Raising a lower bound with cutting planes, one fixed square at a time: the π electrons of nitrous acid with its N–O3 bond stretched to 1.95 Å

Nitrous acid (HNO₂, SMILES ON=O, with its heavy atoms numbered from the left), with its N–O3 bond stretched from 1.19 to 1.95 Å. Bond lengths in Å: O1–N 1.33. We keep 4 electrons in 3 atom-centred combinations of RHF/cc-pVDZ orbitals, and freeze the other 20. They are 1 = p(O1), 2 = p(N), 3 = p(O3).

Let a_p and b_p remove an up and a down electron from orbital p, and E_pq = a_p†a_q + b_p†b_q. Then H = Σ h_pq E_pq + ½ Σ (pq|rs) (E_pq E_rs − δ_qr E_ps) is defined by these rounded integrals, with h_pq = h_qp and (pq|rs) = (qp|rs) = (rs|pq). Any others are set to zero. That can drop small repulsion integrals. With that and the rounding, this H is only a model of the active space. Energies are in millihartree.
h11 = −1684, h22 = −1267, h33 = −1660, h12 = −117, h13 = 1, h23 = −25
(11|11) = 796, (11|22) = 359, (11|33) = 185, (22|22) = 743, (22|33) = 257, (33|33) = 786
(12|12) = 4
(11|12) = −11, (11|23) = −2, (22|12) = −10, (22|23) = −8, (33|23) = −6

E₀ is the lowest energy of this finite-basis H for N↑ = 2 up and N↓ = 2 down electrons. Write u_p = a_p†a_p and d_p = b_p†b_p for the occupations. ⟨H⟩ is linear in the moments, the expectation values of normal-ordered products, which make up the reduced density matrices (RDMs). As H is real, we can take the state to be real, so that a product and its adjoint have the same moment. We also average every state over exchanging up and down, so that ⟨d1⟩ = ⟨u1⟩ and so on. Minimizing ⟨H⟩ over all values of the moments that meet a chosen set of necessary conditions is a semidefinite program, and gives a lower bound (the variational 2-RDM method, or bootstrap).

The N-representability conditions that we impose are:
- Sum rules: ⟨(N↑ − 2)X⟩ = ⟨(N↓ − 2)X⟩ = 0, where X is 1, a_p†a_q or b_p†b_q.
- Box bounds: a product of occupations has a moment between 0 and 1, and any other moment is within ±0.5.
- ⟨A†A⟩ ≥ 0 for each single operator A that is a product of one or two creators or annihilators.
- The square O†O has ⟨O†O⟩ ≥ 0 for every real combination O of the operators in a chosen basis, so that their moment matrix ⟨A†B⟩ is positive semidefinite. It has a block for each way of changing N↑ and N↓, up to exchanging them: a†a (with b†b and 1), a†b, aa, ba, a†a†, a†b†, a and a†. Complete blocks give the P (pair), Q (hole pair) and G (particle–hole) conditions. With only two holes, Q alone would already be exact.

This H is small enough to diagonalize, so we do that first. To make a trial state, we take the main kets of the exact lowest state, and optimize and round their amplitudes. This trial state, which we don't normalize, gives an upper bound. In its kets, pq creates the singlet pair a_p†b_q† + a_q†b_p†, and pp creates a_p†b_p†.
ψ = 100|11 33⟩ + 53|12 33⟩ + 12|11 23⟩ + 11|22 33⟩ − 5|13 22⟩
Its energy is U ≈ −4509.544. The orbitals hold 1.63, 0.39 and 1.98 electrons. By the gap we mean U minus the lower bound, and by a gain or loss a rise or fall of the lower bound. We also solve with complete blocks beforehand, and use that bound and E₀ to judge our progress and decide when to stop.

We start with an empty basis. The bound is then −4734.0.

Instead of enlarging the basis, we now add cutting planes: single conditions ⟨O†O⟩ ≥ 0, in which O has up to 4 terms with fixed coefficients. The problem is then a linear program. The most violated cut on a few operators is the lowest eigenvector of their moment matrix at the minimizer. We also try 1 − θ times that matrix plus θ times the trial state's, which favours an O that nearly annihilates ψ. The eigenvectors are scaled and rounded to integers.

If the square averages to −v at the minimizer and to s in ψ, then moving the minimizer a fraction v/(v + s) of the way to ψ satisfies the cut. So its gain has the ceiling gap × v/(v + s). At each step we search all the operators, in the basis or not, for small sets that give a violated cut, and shortlist up to ten by cheap estimates that use ψ. We make their cuts for θ = 0, 0.5, 0.8 and 0.95, and discard any that the minimizer satisfies. We try the rest by solving again, and keep the best. Those that we show or work through are picked afterwards: the winner, and a random sample that favours cuts from the same set. Choices are made before rounding, and ties or very near ties are broken arbitrarily. Gains, losses and computed bounds follow from the rounded gaps, so a very small gain or loss shows as zero. Moments, matrix entries, weights and other diagnostics are each rounded from unrounded values, so they can disagree in the last digits, or show as zero when small. Numbers are computed in floating point unless they are called proved. Proved bounds are rounded outwards, and the windows between them come from the printed numbers. By the minimizer we mean the optimal moments, taken near their analytic centre if they aren't unique.

The dual solution is a certificate: it writes ⟨H⟩ as the bound plus nonnegative terms, such as weighted squares. A term's slack is its value in ψ, so the slacks add up to the gap and show where the bound, or ψ, falls short. In a tight certificate, an operator's square can therefore have a large weight only if the operator nearly annihilates ψ. A certificate's split into squares isn't unique, so squares that we quote in different places can come from different splits.

Step 1. The gap is 224.5. We try 14 cuts, and show 4.
Terms with most slack, taking at most one from each block: 234(0.5 − ⟨a1†a2⟩) has 30; 234(0.5 − ⟨u3a1†a2⟩) has 30.
The minimizer has ⟨d3a1†a2⟩ = 0 (0.37 in ψ; coefficient 0 in ⟨H⟩) and ⟨a1†a2⟩ = 0.5 (0.37 in ψ; coefficient −468 in ⟨H⟩, counting every term with this moment). For A = a3†b1 and B = a3†b2,
⟨A†A⟩ = ⟨u1⟩ − ⟨u1d3⟩ = 0
⟨A†B⟩ = ⟨a1†a2⟩ − ⟨d3a1†a2⟩ = 0.5, ⟨B†B⟩ = ⟨u2⟩ − ⟨u2d3⟩ = 0
In ψ, these entries are 0.01; 0.00, 0.00.
θ | O | ⟨O†O⟩ | in ψ | ceiling | gain
0 | A − B | −1.0 | <0.01 | 225 | 20.0
0 | a1†b3† + a2†b3† | −1.0 | <0.01 | 225 | 20.0
0.5 | a3†b1† + a3†b2† | −1.0 | <0.01 | 225 | 20.0
0 | 2 a1† + a2† | −1.0 | 0.06 | 212 | 82.7
We keep the square of 2 a1† + a2†. The operator a2† + 2.1 a1† puts an electron into the bonding combination of p(N) and p(O1), φ2 + 2.1φ1 (where φ_p is orbital p), which already holds 0.99 up electrons. So its square averages to only 0.064 in ψ, against 0.81 for a2† alone.

Step 2. The gap is 141.8. We try 19 cuts, and show 6.
Terms with most slack: 62(0.5 − ⟨a2†a3⟩) has 25; 62(0.5 − ⟨u1a2†a3⟩) has 25; 40(0.5 − ⟨d2a1†a2⟩) has 18.
The minimizer has ⟨d2a1†a2⟩ = 0.5 (0.04 in ψ; coefficient −40 in ⟨H⟩) and ⟨a1†b2†b1a2⟩ = −0.5 (0.17 in ψ; coefficient 8 in ⟨H⟩). For A = b1a1, B = b2a1, C = b1a2 and D = b2a2,
⟨A†A⟩ = ⟨u1d1⟩ = 0.33
⟨A†B⟩ = ⟨d1a1†a2⟩ = 0.5, ⟨B†B⟩ = ⟨u1d2⟩ = 0.33
⟨A†C⟩ = ⟨d1a1†a2⟩ = 0.5, ⟨B†C⟩ = ⟨a1†b2†b1a2⟩ = −0.5, ⟨C†C⟩ = ⟨u1d2⟩ = 0.33
⟨A†D⟩ = ⟨a1†b1†b2a2⟩ = −0.5, ⟨B†D⟩ = ⟨d2a1†a2⟩ = 0.5, ⟨C†D⟩ = ⟨d2a1†a2⟩ = 0.5, ⟨D†D⟩ = ⟨u2d2⟩ = 0
In ψ, these entries are 0.64; 0.333, 0.185; 0.333, 0.175, 0.185; 0.068, 0.04, 0.04, 0.01.
θ | O | ⟨O†O⟩ | in ψ | ceiling | gain
0 | A − B − C + D | −5.0 | 0.01 | 142 | 26.0
0 | a1†b1 − a1†b2 + a2†b1 − a2†b2 | −3.0 | 0.01 | 141 | 12.0
0.8 | 2 a1†b2 + a2†b2 | −1.7 | 0.06 | 137 | 16.7
0 | b1a1 − b2a1 + b2a2 | −2.3 | 0.23 | 129 | 14.7
0.5 | 2 b2a2 − b2a1 | −1.7 | 0.07 | 136 | 16.7
0.95 | 3 b2a2 − b1a2 | −2.7 | 0.04 | 140 | 17.8
We keep the square of b1a1 − b2a1 − b1a2 + b2a2. The operator b1a2 − 0.5 b1a1 takes an electron from the antibonding combination of p(N) and p(O1), φ2 − 0.5φ1, which holds only 0.02 up electrons. So its square averages to only 0.012 in ψ, against 0.19 for b1a2 alone.

Step 3. The gap is 115.8. We try 22 cuts, and show 9.
The minimizer has ⟨u1a2†a3⟩ = 0.5 (0.09 in ψ; coefficient −8 in ⟨H⟩) and ⟨u1⟩ = 0.67 (0.82 in ψ). For A = a3†a1 and B = a2†a1,
⟨A†A⟩ = ⟨u1⟩ − ⟨u1u3⟩ = 0
⟨A†B⟩ = −⟨u1a2†a3⟩ = −0.5, ⟨B†B⟩ = ⟨u1⟩ − ⟨u1u2⟩ = 0.67
In ψ, these entries are 0.01051; −0.09112, 0.8057.
θ | O | ⟨O†O⟩ | in ψ | ceiling | gain
0 | 2A + B | −1.3 | 0.48 | 85 | 44.0
0.5 | 3A + B | −2.3 | 0.35 | 101 | 52.7
0.8 | 4A + B | −3.3 | 0.24 | 108 | 57.0
0.95 | 7A + B | −6.3 | 0.05 | 115 | 59.5
0.5 | 3 a3†a2 − u3 | −2.0 | 0.54 | 91 | 44.0
0.8 | 4 b3†b1 + b2†b1 | −3.3 | 0.24 | 108 | 57.0
0 | 2 a2a1 − a3a1 | −1.3 | 0.48 | 85 | 44.0
0 | 2 b2a2 − b3a2 − b2a3 | −3.3 | 0.31 | 106 | 7.0
0.95 | 7 a3† + a2† | −6.3 | 0.05 | 115 | 59.5
We keep the square of 7 a3†a1 + a2†a1. To see why a3†a1 and a2†a1 go together, note that a3†a1|11 23⟩ = −a2†a1|11 33⟩. These kets have amplitudes 12 and 100 in ψ, so they cancel in a3†a1 + 0.12 a2†a1. Its square averages to 0.00024 in ψ, against 0.011 for a3†a1 alone.

Step 4. The gap is 56.3. We try 11 cuts, and show 8.
The minimizer has ⟨d1a2†a3⟩ = −0.5 (0.07 in ψ; coefficient −8 in ⟨H⟩). For A = a1†b2† and B = a1†b3†,
⟨A†A⟩ = 1 − ⟨u1⟩ − ⟨u2⟩ + ⟨u1d2⟩ = 0.353
⟨A†B⟩ = −⟨a2†a3⟩ + ⟨d1a2†a3⟩ = −0.75, ⟨B†B⟩ = 1 − ⟨u1⟩ − ⟨u3⟩ + ⟨u1d3⟩ = 0
In ψ, these entries are 0.175; −0.0165, 0.002.
θ | O | ⟨O†O⟩ | in ψ | ceiling | gain
0 | A + B | −1.1 | 0.14 | 50 | 9.1
0.5 | 3B + 2A | −7.6 | 0.52 | 53 | 10.1
0.8 | 2B + A | −2.6 | 0.12 | 54 | 10.5
0.95 | 3B + A | −4.1 | 0.09 | 55 | 11.0
0 | 2 a3†b2 + a2†b2 | −1.6 | 0.12 | 52 | 6.6
0.95 | 4 b2a2 − b3a2 | −3.6 | 0.23 | 53 | 7.6
0 | a1†b3† + a2†b3† | −0.50 | 0.003 | 56 | 6.0
0.95 | a3†b1† + a3†b2† | −0.50 | 0.003 | 56 | 6.0
We keep the square of 3 a1†b3† + a1†b2†. Since a1†b3† puts an electron into the nearly full p(O3), it nearly annihilates ψ, and its square averages to only 0.0016 there.

Step 5. The gap is 45.3. We try 15 cuts, and show 5.
Terms with most slack: 64(0.5 − ⟨a1†a2⟩) has 8; 64(0.5 − ⟨u3a1†a2⟩) has 8; the square of a1† + 0.5 a2† with weight 340 has 5.
The minimizer has ⟨a1†a2⟩ = 0.5 (0.37 in ψ; coefficient −468 in ⟨H⟩) and ⟨d3a1†a2⟩ = 0.25 (0.37 in ψ; coefficient 0 in ⟨H⟩). For A = a3†b1 and B = a3†b2,
⟨A†A⟩ = ⟨u1⟩ − ⟨u1d3⟩ = 0
⟨A†B⟩ = ⟨a1†a2⟩ − ⟨d3a1†a2⟩ = 0.25, ⟨B†B⟩ = ⟨u2⟩ − ⟨u2d3⟩ = 0
In ψ, these entries are 0.009; 0.004, 0.002.
θ | O | ⟨O†O⟩ | in ψ | ceiling | gain
0 | A − B | −0.50 | 0.003 | 45 | 6.0
0.5 | 3 a1†a2 − 3 b1†b2 + a2†a1 | −5.3 | 0.56 | 41 | 3.3
0.8 | 2 a3†b2 + a2†b2 | −1.7 | 0.12 | 42 | 3.1
0.8 | a1†b3† + a2†b3† | −0.50 | 0.003 | 45 | 6.0
0.95 | a2†b3† + a3†b3† | −0.89 | 0.009 | 45 | 3.1
We keep the square of a3†b1 − a3†b2. The operator a3†b2 − 0.5 a3†b1 takes an electron from the antibonding combination of p(N) and p(O1), φ2 − 0.5φ1, which holds only 0.02 down electrons. So its square averages to only 0.000062 in ψ, against 0.0016 for a3†b2 alone.

Step 6. The gap is 39.3. We try 16 cuts, and show 6.
The minimizer has ⟨d2a2†a3⟩ = 0.5 (0.02 in ψ; coefficient −32 in ⟨H⟩). For A = a3†b2 and B = a2†b2,
⟨A†A⟩ = ⟨u2⟩ − ⟨u2d3⟩ = 0
⟨A†B⟩ = −⟨d2a2†a3⟩ = −0.5, ⟨B†B⟩ = ⟨u2⟩ − ⟨u2d2⟩ = 0.33
In ψ, these entries are 0.0016; −0.0165, 0.184.
θ | O | ⟨O†O⟩ | in ψ | ceiling | gain
0 | 3A + 2B | −4.7 | 0.55 | 35 | 2.8
0.5 | 2A + B | −1.7 | 0.12 | 37 | 3.1
0.95 | 4A + B | −3.7 | 0.08 | 38 | 3.6
0.5 | 2 b3†b2 − u2 | −1.7 | 0.17 | 36 | 2.1
0.8 | 2 b2a2 − b3a2 | −1.7 | 0.17 | 36 | 3.1
0 | 3 b2a2 − 2 b2a3 | −4.7 | 0.67 | 34 | 2.8
We keep the square of 4 a3†b2 + a2†b2. Since a3†b2 puts an electron into the nearly full p(O3), it nearly annihilates ψ, and its square averages to only 0.0016 there.

Step 7. The gap is 35.7. We try 15 cuts, and show 5.
The minimizer has ⟨u3a1†a2⟩ = 0.5 (0.37 in ψ; coefficient 0 in ⟨H⟩) and ⟨u3⟩ = 0.88 (0.99 in ψ). For A = a1†a3 and B = a2†a3,
⟨A†A⟩ = ⟨u3⟩ − ⟨u1u3⟩ = 0.375
⟨A†B⟩ = −⟨u3a1†a2⟩ = −0.5, ⟨B†B⟩ = ⟨u3⟩ − ⟨u2u3⟩ = 0.5
In ψ, these entries are 0.184; −0.370, 0.806.
θ | O | ⟨O†O⟩ | in ψ | ceiling | gain
0 | A + B | −0.12 | 0.25 | 11.6 | 0.0
0.5 | 3A + 2B | −0.62 | 0.44 | 20.9 | 9.6
0.8 | a1†b2 − a3†b2 | −0.67 | 0.004 | 35 | 0.0
0.8 | 3 a2†b1† + 2 a2†b2† | −1.9 | 0.10 | 34 | 0.6
0.5 | 3 a1† + 2 a2† | −0.62 | 0.44 | 20.9 | 9.6
We keep the square of 3 a1†a3 + 2 a2†a3. The operator a2†a3 + 2.1 a1†a3 puts an electron into the bonding combination of p(N) and p(O1), φ2 + 2.1φ1, which already holds 0.99 up electrons. So its square averages to only 0.064 in ψ, against 0.81 for a2†a3 alone.

Step 8. The gap is 26.12. We try 15 cuts, and show 6.
The minimizer has ⟨u2a1†a3⟩ = −0.5 (−0.04 in ψ; coefficient 0 in ⟨H⟩). For A = a1†a2 and B = a3†a2,
⟨A†A⟩ = ⟨u2⟩ − ⟨u1u2⟩ = 0.25
⟨A†B⟩ = −⟨u2a1†a3⟩ = 0.5, ⟨B†B⟩ = ⟨u2⟩ − ⟨u2u3⟩ = 0
In ψ, these entries are 0.184; 0.043, 0.01.
θ | O | ⟨O†O⟩ | in ψ | ceiling | gain
0 | A − B | −0.75 | 0.11 | 22.8 | 1.50
0.5 | 2B − A | −1.7 | 0.05 | 25.4 | 1.75
0.95 | 3B − A | −2.7 | 0.02 | 25.9 | 1.83
0.8 | 2 a3†a1 + u2 | −1.7 | 0.06 | 25.2 | 1.75
0 | b1†b2 − b3†b2 | −0.75 | 0.11 | 22.8 | 1.50
0.95 | 3 a2a1 − a3a2 | −2.7 | 0.02 | 25.9 | 1.83
We keep the square of 3 a3†a2 − a1†a2. Note that a3†a2|11 23⟩ = a1†a2|12 33⟩. These kets have amplitudes 12 and 53 in ψ, so they cancel in a3†a2 − 0.23 a1†a2. Its square averages to 0.00046 in ψ, against 0.011 for a3†a2 alone.

Step 9. The gap is 24.29. We try 11 cuts, and show 4.
Terms with most slack: the square of a1†a3 + 0.67 a2†a3 with weight 260 has 13; the square of a1†b1† with weight 593 has 4.5.
The minimizer has ⟨u3a1†a2⟩ = 0.44 (0.37 in ψ; coefficient 0 in ⟨H⟩). For A = a1†a3 and B = a2†a3,
⟨A†A⟩ = ⟨u3⟩ − ⟨u1u3⟩ = 0.250
⟨A†B⟩ = −⟨u3a1†a2⟩ = −0.4375, ⟨B†B⟩ = ⟨u3⟩ − ⟨u2u3⟩ = 0.750
In ψ, these entries are 0.184; −0.3697, 0.806.
θ | O | ⟨O†O⟩ | in ψ | ceiling | gain
0 | 5A + 3B | −0.12 | 0.76 | 3.3 | 1.74
0.5 | 3 a1†b1 + 2 a2†b1 | −1.7 | 0.11 | 22.8 | 0.58
0 | 5 a3a2 − 3 a3a1 | −0.12 | 0.76 | 3.3 | 1.74
0 | 5 a1† + 3 a2† | −0.12 | 0.76 | 3.3 | 1.74
We keep the square of 5 a1†a3 + 3 a2†a3. The operator a1†a3 + 0.5 a2†a3 puts an electron into the bonding combination of p(O1) and p(N), φ1 + 0.5φ2, which already holds 0.99 up electrons. So its square averages to only 0.016 in ψ, against 0.18 for a1†a3 alone.

Step 10. The gap is 22.55. We try 21 cuts, and show 7.
The minimizer has ⟨d1a1†a2⟩ = 0.5 (0.33 in ψ; coefficient −44 in ⟨H⟩) and ⟨u1⟩ = 0.71 (0.82 in ψ). For A = a1†b1 and B = a2†b1,
⟨A†A⟩ = ⟨u1⟩ − ⟨u1d1⟩ = 0.286
⟨A†B⟩ = −⟨d1a1†a2⟩ = −0.5, ⟨B†B⟩ = ⟨u1⟩ − ⟨u1d2⟩ = 0.429
In ψ, these entries are 0.176; −0.333, 0.63.
θ | O | ⟨O†O⟩ | in ψ | ceiling | gain
0 | A + B | −0.29 | 0.14 | 15.2 | 0.57
0.5 | 3A + 2B | −1.7 | 0.11 | 21.2 | 0.57
0.8 | 5A + 3B | −4.0 | 0.08 | 22.1 | 0.53
0.95 | 7A + 4B | −7.1 | 0.06 | 22.4 | 0.51
0 | b1a1 − b2a1 | −0.29 | 0.16 | 14.5 | 0.57
0.95 | 7 a1†b2† + 4 a2†b2† | −7.1 | 0.05 | 22.4 | 0.51
0.8 | 5 a2†b1† + 3 a2†b2† | −4.0 | 0.08 | 22.1 | 0.53
We keep the square of a1†b1 + a2†b1. Note that a1†b1|12 33⟩ = −a2†b1|11 33⟩. These kets have amplitudes 53 and 100 in ψ, so they cancel in a1†b1 + 0.53 a2†b1. Its square averages to 0.0001 in ψ, against 0.18 for a1†b1 alone.

Step 11. The gap is 21.98. We try 26 cuts, and show 8.
The minimizer has ⟨a1†a2⟩ = 0.45 (0.37 in ψ; coefficient −468 in ⟨H⟩) and ⟨u1⟩ = 0.71 (0.82 in ψ). For A = b1†b2, B = d1 and C = u2,
⟨A†A⟩ = ⟨u2⟩ − ⟨u1u2⟩ = 0.2857
⟨A†B⟩ = ⟨a1†a2⟩ = 0.45238, ⟨B†B⟩ = ⟨u1⟩ = 0.7143
⟨A†C⟩ = ⟨d2a1†a2⟩ = 0.09524, ⟨B†C⟩ = ⟨u1d2⟩ = 0.2857, ⟨C†C⟩ = ⟨u2⟩ = 0.2857
In ψ, these entries are 0.1838; 0.36966, 0.8162; 0.0400, 0.1852, 0.194.
θ | O | ⟨O†O⟩ | in ψ | ceiling | gain
0 | 5A − 4B + 2C | −1.0 | 1.5 | 8.8 | 0.21
0.5 | 3A − 2B + C | −0.29 | 0.18 | 13.6 | 0.19
0.8 | 7A − 4B + 2C | −0.67 | 0.30 | 15.2 | 0.10
0.95 | 13A − 7B + 4C | −0.57 | 0.67 | 10.1 | 0.02
0.5 | 3 a1†a2 − 2 u1 + d2 | −0.29 | 0.18 | 13.6 | 0.19
0.8 | 7 a1†b2 − a1†b3 | −0.38 | 0.40 | 10.7 | 0.44
0.95 | 5 a1†b1† + a1†b2† | −0.67 | <0.001 | 22.0 | 1.89
0.95 | 8 a1†b1† − a2†b2† | −2.8 | 0.01 | 21.9 | 0.00
We keep the square of 5 a1†b1† + a1†b2†. Note that a1†b1†|22 33⟩ = −a1†b2†|12 33⟩. These kets have amplitudes 11 and 53 in ψ, so they cancel in a1†b1† + 0.21 a1†b2†. Its square averages to 0.000001 in ψ, against 0.0075 for a1†b1† alone.

Steps 12 to 18, showing only what we keep:
step | gap | θ | O | ⟨O†O⟩ | in ψ | ceiling | gain
12 | 20.09 | 0.95 | 11 a1†b1 + 6 a2†b1 | −5.0 | 0.04 | 19.9 | 16.02
13 | 4.07 | 0.95 | 21 a1†b1 + 11 a2†b1 | −2.8 | 0.06 | 4.0 | 1.67
14 | 2.398 | 0 | 11 a3†b3 + a2†b3 | −0.62 | 0.064 | 2.17 | 0.453
15 | 1.945 | 0.95 | 11 a3†b2 + a2†b2 | −0.31 | 0.009 | 1.89 | 0.341
16 | 1.604 | 0.95 | 14 a1†b1† + 3 a1†b2† | −0.15 | 0.002 | 1.58 | 0.221
17 | 1.383 | 0 | 8 a3†b1 + a2†b1 | −0.50 | 0.010 | 1.36 | 0.106
18 | 1.277 | 0 | 7 a2†b3† + a2†b2† | −0.069 | 0.016 | 1.04 | 0.571

With 18 cuts, the bound is −4510.250 and the gap is 0.706. We stop here to keep the program small. These are the cuts' weights in the final certificate, and what each is now worth:
step | gain when added | weight now | loss if removed now
1 | 82.7 | 0 | 0.000
2 | 26.0 | 4.0 | 9.94
3 | 59.5 | 0 | 0.000
4 | 11.0 | 0 | 0.000
5 | 6.0 | 12 | 10.42
6 | 3.6 | 0 | 0.000
7 | 9.6 | 0 | 0.000
8 | 1.83 | 0.67 | 1.824
9 | 1.74 | 0 | 0.000
10 | 0.57 | 0 | 0.000
11 | 1.89 | 36 | 0.468
12 | 16.02 | 0.64 | 0.365
13 | 1.67 | 0.89 | 2.35
14 | 0.453 | 0.93 | 0.708
15 | 0.341 | 6.5 | 0.976
16 | 0.221 | 1.5 | 0.226
17 | 0.106 | 0.27 | 0.096
18 | 0.571 | 8.2 | 0.571
Putting the cuts' terms into the basis instead (24 more operators), so that the solver can choose the coefficients, leaves a gap of 0.037.

Completing every block, which gives all of P, Q and G, would leave a gap of 0.037. Adding the T1 and T2 conditions as well, ⟨O†O + OO†⟩ ≥ 0 for every cubic O, would leave 0.037.

For a proof in whole numbers, we take the conditions that we chose, and leave out operators or split blocks wherever that loses little. We then search for whole numbers near their sum-of-squares certificate for 100⟨H⟩, by lattice reduction and simulated annealing, having found nothing good enough for 10⟨H⟩, 20⟨H⟩ or 40⟨H⟩.

Single squares, with |O|² = O†O: 67|3 a3†a2 − a1†a2|² + 1200|a3†b1 − a3†b2|² + 64|11 a1†b1 + 6 a2†b1|² + 89|21 a1†b1 + 11 a2†b1|² + 92|11 a3†b3 + a2†b3|² + 653|11 a3†b2 + a2†b2|² + 27|8 a3†b1 + a2†b1|² + 400|b1a1 − b2a1 − b1a2 + b2a2|² + 71987|a3†b3†|² + 16679|a1†b3†|² + 3581|5 a1†b1† + a1†b2†|² + 159|14 a1†b1† + 3 a1†b2†|² + 824|7 a2†b3† + a2†b2†|²
Sum rules: (N↑ − 2)(−97712 + 28022 u1 − 400 a1†a3 + 43020 u2 − 800 a2†a3 + 8983 u3 + 5504 d1 − 2400 b1†b2 + 73584 d2 − 368 b2†b3 + 17745 d3)
Subtract the averages of all these from 100⟨H⟩. For example, these coefficients of 100⟨H⟩ split as follows:
⟨a1†a2⟩: −46800 = −51566 (single squares) + 4800 (sum rules) − 34 (remainder)
⟨a2†a3⟩: −10000 = −11536 (single squares) + 1536 (sum rules)
⟨u1a2†a3⟩: −800 = −800 (sum rules)
⟨d1a1†a2⟩: −4400 = −2000 (single squares) − 2400 (sum rules)
⟨d1a2†a3⟩: −800 = −432 (single squares) − 368 (sum rules)
⟨a1†b2†b1a2⟩: 800 = 800 (single squares)
⟨a1†b1†b2a2⟩: 800 = 800 (single squares)
⟨d2a1†a2⟩: −4000 = −1600 (single squares) − 2400 (sum rules)
⟨d3a2†a3⟩: −2400 = −2024 (single squares) − 368 (sum rules) − 8 (remainder)
The remainder is −450991 − 10⟨u1⟩ − 10⟨u3⟩ + 25⟨u1u2⟩ − 5⟨u1u3⟩ + 145⟨u2d2⟩ − 34⟨a1†a2⟩ − 2⟨u2a1†a3⟩ − 2⟨d2a2†a3⟩ − 8⟨d3a2†a3⟩, which by the box bounds is at least −451039.
So E₀ ≥ −451039/100. The computed bound was −4510.250, so this shorter proof gives up 0.140.

With the trial state, we have proved −4510.390 ≤ E₀ ≤ −4509.543, a window of 0.847. Our earlier diagonalization gave E₀ ≈ −4509.581, so the lower bound is off by 0.809 and the upper by 0.038.